A ring of 21 squares around 1/10 of a flux quantum

· A · · · ·
B C D E F G
H I ○ J K L
M N O P Q ·
· R S T U ·

A flux f = 1/10 threads the hole ○, and the lettered unit squares are field-free, with Neumann walls. Bound the lowest eigenvalue λ₁ of the continuum magnetic Laplacian.

Bounds, including those on the difference between two levels, are rounded outwards (lower ones down, upper ones up). Gaps and that difference come from the printed bounds.

For an upper bound, let ψ have constant modulus, and let its phase change only across the strips from the hole to the outside: D of length 1; HI and OS of length 2; JKL of length 3. They add like resistors, to Σ1/length = 7/3, so λ₁ ≤ (π/5)²/(21×7/3) ≤ 0.00806.

From below, split ψ into its means on the squares and a remainder, which costs at least π². That gives 1/λ₁ ≤ 1/a + 1/π², where a is the lowest level of the squares' graph Laplacian, with the phase π/5 on NO and RS. Less 0.0032, that matrix has these Gaussian pivots:

square | neighbours | diagonal | pivot
A | C | 0.9968 | 0.997
B | C H | 1.9968 | 1.997
C | A B D I | 3.9968 | 2.493
D | C E | 1.9968 | 1.596
E | D F J | 2.9968 | 2.370
F | E G K | 2.9968 | 2.575
G | F L | 1.9968 | 1.608
H | B I M | 2.9968 | 2.362
I | C H N | 2.9968 | 1.783
J | E K P | 2.9968 | 2.473
K | F J L Q | 3.9968 | 2.920
L | G K | 1.9968 | 0.796
M | H N | 1.9968 | 1.405
N | I M O R | 3.9968 | 2.206
O | N P S | 2.9968 | 2.544
P | J O Q T | 3.9968 | 2.987
Q | K P U | 2.9968 | 1.802
R | N S | 1.9968 | 1.430
S | O R T | 2.9968 | 1.472
T | P S U | 2.9968 | 1.418
U | Q T | 1.9968 | 0.00015

All 21 are positive, so a > 0.0032 and λ₁ ≥ 0.00319. On Crouzeix–Raviart triangles of diameter h:

h | edges | Liu's bound | linear Ritz | gap/Ritz | time
1 | 139 | 0.00346 | 0.00445 | 22% | 10 ms
1/2 | 530 | 0.00372 | 0.00412 | 9.7% | 30 ms
1/4 | 2068 | 0.00383 | 0.00400 | 4.3% | 50 ms
1/8 | 8168 | 0.003879 | 0.003943 | 1.6% | 0.3 s

Given Liu's bound on a higher level, Lehmann–Goerisch with quartic elements encloses two.

f | graph bound | given | λ₁ | λ₂ | strips' bound
1/16 | 0.00124 | λ₃ ≥ 0.446 | 0.001531 to 0.001532 | 0.2483 to 0.2485 | π²/3136 ≤ 0.00315
1/10 | 0.00319 | λ₃ ≥ 0.452 | 0.003910 to 0.003911 | 0.2412 to 0.2413 | π²/1225 ≤ 0.00806
1/8 | 0.00499 | λ₃ ≥ 0.457 | 0.006095 to 0.006096 | 0.2351 to 0.2352 | π²/784 ≤ 0.0126
1/4 | 0.0194 | λ₃ ≥ 0.489 | 0.02383 to 0.02385 | 0.1942 to 0.1943 | π²/196 ≤ 0.0504
3/8 | 0.0417 | λ₃ ≥ 0.516 | 0.05087 to 0.05088 | 0.1489 to 0.1490 | 9π²/784 ≤ 0.114
7/16 | 0.0533 | λ₃ ≥ 0.524 | 0.06504 to 0.06506 | 0.1298 to 0.1299 | π²/64 ≤ 0.155
1/2 | 0.0593 | λ₃ ≥ 0.526 | 0.07241 to 0.07242 | 0.1207 to 0.1208 | π²/49 ≤ 0.202

At f = 1/2 they avoid crossing by 0.0482 to 0.0484, and the lower quartic state has these probabilities, in percent and uncertified:

  · 0.4   ·   ·   ·   ·
1.3 0.6 0.5 3.4 6.0 7.3
2.3 2.0   ○ 5.4 6.8 7.6
3.5 4.3 5.9 6.9 7.6   ·
  · 5.7 6.7 7.6 8.2   ·